Intermediate Hamiltonians for an algebraic well

In the continuum in three dimensions, H = −∇² + V(r) (ħ = 1, mass ½), with V(r) = −50/(1 + r⁴). Bound the lowest level E with ℓ = 0 and with ℓ = 1, by splitting off a solvable Coulomb Hamiltonian H₀ and projecting the rest on N functions. Errors, in brackets, are relative to the binding energy.

Bounds are rounded outwards (lower ones down, upper ones up), and the Sturmians' κ and Z in the safe direction. Errors come from the printed numbers.

Write H = H₀ + W with W > 0. By Cauchy–Schwarz, W ≥ Σ|i⟩(B⁻¹)ᵢⱼ⟨j| for any N functions, where Bᵢⱼ = ⟨i|1/W|j⟩. Bazley takes H₀'s lowest eigenstates, so the levels are bounded below by those of an N×N matrix, but capped at the first level of H₀ that is left out. Ritz's upper bound uses ⟨i|W|j⟩ in place of B⁻¹. Integrals and eigenvalues are enclosed in interval arithmetic, and errors are measured from the middle of a validated node count's interval. The tables give that matrix's lowest eigenvalue, the cap, and the resulting bounds.

For ℓ = 0, −37.359010 < E < −37.359009, and the next level is between −16.68 and −16.67. The base potential −31/r leaves W = 31/r − 50/(1 + r⁴). H₀'s levels begin −961/4, −961/16 and −961/36, and its first two reduced radial functions are r e^(−31r/2) and (1 − 31r/4)r e^(−31r/4). In the first, ⟨1/W⟩ ≈ 0.00402369, whose inverse 248.528 replaces ⟨W⟩ ≈ 430.519. For N = 2, with normalized functions, B ≈ [[0.00402369, −0.00258585], [−0.00258585, 0.0519235]] and B⁻¹ ≈ [[256.745, 12.7862], [12.7862, 19.8959]].
N | matrix's lowest | cap | lower | Ritz | lower, next level
1 | 8.28 | −961/16 | −60.1 (61%) | 191 (611%) | −60.1 (260%)
2 | −42.92 | −961/36 | −43.0 (15%) | −33.1 (11%) | −26.7 (60%)
3 | −40.33 | −961/64 | −40.4 (8.1%) | −36.2 (3.1%) | −19.1 (15%)
4 | −39.54 | −9.61 | −39.6 (6.0%) | −36.67 (1.8%) | −19.1 (15%)
6 | −39.06 | −961/196 | −39.1 (4.7%) | −36.88 (1.3%) | −19.0 (14%)
The cap sets the lower bound on E at N = 1.

The deeper base −83/r, tuned for N = 6, has the levels −6889/4, −6889/16 and −6889/36. In its lowest state, ⟨1/W⟩ ≈ 0.000448599, whose inverse 2229.16 replaces ⟨W⟩ ≈ 3394.50. For N = 2, with normalized functions, B ≈ [[0.000448599, −0.000175742], [−0.000175742, 0.00194148]] and B⁻¹ ≈ [[2311.12, 209.202], [209.202, 534.008]].
N | matrix's lowest | cap | lower | Ritz | lower, next level
1 | 506.9 | −6889/16 | −431 (1050%) | 1673 (4580%) | −431 (2480%)
2 | 25.73 | −6889/36 | −192 (414%) | 58.0 (255%) | −192 (1050%)
3 | −28.65 | −6889/64 | −107.7 (188%) | −22.9 (39%) | −107.7 (546%)
4 | −37.246 | −68.89 | −68.9 (84%) | −36.68 (1.8%) | −68.9 (313%)
6 | −37.462 | −6889/196 | −37.47 (0.30%) | −37.280 (0.21%) | −35.2 (111%)
The cap sets the lower bound on E at N = 1, 2, 3 and 4.

Bound Coulomb states are not complete, but the Sturmians Sₙ, which are r e^(−κr) times Laguerre polynomials orthonormal in the weight 1/r, are. With a base −Z/r, they make H₀ + κ² diagonal, with entries 2κ(n + 1) − Z for n = 0, 1, …. Projecting W on Sₙ/r then proves E ≥ −κ² if that diagonal plus B⁻¹ is positive, and no omitted entry is negative. Any Z ≥ 29 keeps W positive, and Z is taken about as large as the omitted entries allow. The Ritz column uses its own κ, at which −κ² is its result. For N = 1, κ = 7.75 and Z = 31 give the entries −15.5 and 0, and B⁻¹ ≈ 23.3097 lifts the first to 7.8. For N = 2, κ = 6.129 and Z = 36.7 give the entries −24.442, −12.184 and 0.074. Then B ≈ [[0.03679335, −0.01025773], [−0.01025773, 0.05648048]], and the sum [[4.18637, 5.19936], [5.19936, 6.46552]] has determinant 0.034.
N | κ | Z | lower | Sturmian Ritz | time
1 | 7.75 | 31 | −60.1 (61%) | −24.2 (35%) | 90 ms
2 | 6.129 | 36.7 | −37.57 (0.56%) | −35.1 (6.0%) | 0.3 s
3 | 6.117 | 48 | −37.418 (0.16%) | −37.24 (0.32%) | 0.5 s
4 | 6.1127 | 61 | −37.3652 (0.017%) | −37.25 (0.29%) | 0.7 s
6 | 6.112251 | 85 | −37.35962 (0.0016%) | −37.3529 (0.016%) | 1.1 s
From below, three Sturmians beat the best result with six bound states.

For ℓ = 1, −27.278907 < E < −27.278906, and the next level is between −8.393 and −8.392. With the base −31/r, H₀'s levels begin −961/16, −961/36 and −961/64, and its first two reduced radial functions are r²e^(−31r/4) and (1 − 31r/12)r²e^(−31r/6). In the first, ⟨1/W⟩ ≈ 0.03460608, whose inverse 28.8967 replaces ⟨W⟩ ≈ 71.3818. For N = 2, with normalized functions, B ≈ [[0.03460608, −0.03945279], [−0.03945279, 0.1740273]] and B⁻¹ ≈ [[38.9682, 8.83427], [8.83427, 7.74899]].
N | matrix's lowest | cap | lower | Ritz | lower, next level
1 | −31.17 | −961/36 | −31.2 (14%) | 11.4 (142%) | −26.7 (218%)
2 | −28.92 | −961/64 | −29.0 (6.3%) | −26.44 (3.1%) | −15.02 (79%)
3 | −28.082 | −9.61 | −28.09 (3.0%) | −26.98 (1.1%) | −11.66 (39%)
4 | −27.809 | −961/144 | −27.81 (1.9%) | −27.11 (0.62%) | −11.56 (38%)
6 | −27.631 | −961/256 | −27.64 (1.3%) | −27.187 (0.34%) | −11.32 (35%)

The deeper base −83/r, tuned for N = 6, has the levels −6889/16, −6889/36 and −6889/64. In its lowest state, ⟨1/W⟩ ≈ 0.001592279, whose inverse 628.031 replaces ⟨W⟩ ≈ 811.153. For N = 2, with normalized functions, B ≈ [[0.00159228, −0.000643451], [−0.000643451, 0.00457467]] and B⁻¹ ≈ [[665.879, 93.6593], [93.6593, 231.769]].
N | matrix's lowest | cap | lower | Ritz | lower, next level
1 | 197.5 | −6889/36 | −192 (604%) | 381 (1500%) | −192 (2190%)
2 | 2.70 | −6889/64 | −107.7 (295%) | 18.6 (168%) | −107.7 (1180%)
3 | −25.32 | −68.89 | −68.9 (153%) | −23.2 (15%) | −68.9 (721%)
4 | −27.27048 | −6889/144 | −47.9 (76%) | −27.218 (0.22%) | −47.9 (471%)
6 | −27.28082 | −6889/256 | −27.2809 (0.0073%) | −27.268 (0.040%) | −27.0 (222%)
The cap sets the lower bound on E at N = 1, 2, 3 and 4.

With Sturmians, the entries are 2κ(n + 2) − Z. For N = 1, κ = 5.307 and Z = 31.8 give the entries −10.572 and 0.042, and B⁻¹ ≈ 10.5749 lifts the first to 0.0029. For N = 2, κ = 5.248 and Z = 41 give the entries −20.008, −9.512 and 0.984. Then B ≈ [[0.04629361, −0.01360957], [−0.01360957, 0.05464953]], and the sum [[3.29965, 5.80439], [5.80439, 10.2319]] has determinant 0.071.
N | κ | Z | lower | Sturmian Ritz | time
1 | 5.307 | 31.8 | −28.17 (3.3%) | −21.9 (20%) | 0.1 s
2 | 5.248 | 41 | −27.55 (0.99%) | −26.88 (1.5%) | 0.3 s
3 | 5.2264 | 52 | −27.316 (0.14%) | −26.90 (1.4%) | 0.5 s
4 | 5.224 | 62 | −27.291 (0.044%) | −27.216 (0.23%) | 0.7 s
6 | 5.223016 | 83 | −27.27990 (0.0036%) | −27.263 (0.058%) | 1.2 s
From below, six Sturmians beat the best result with six bound states.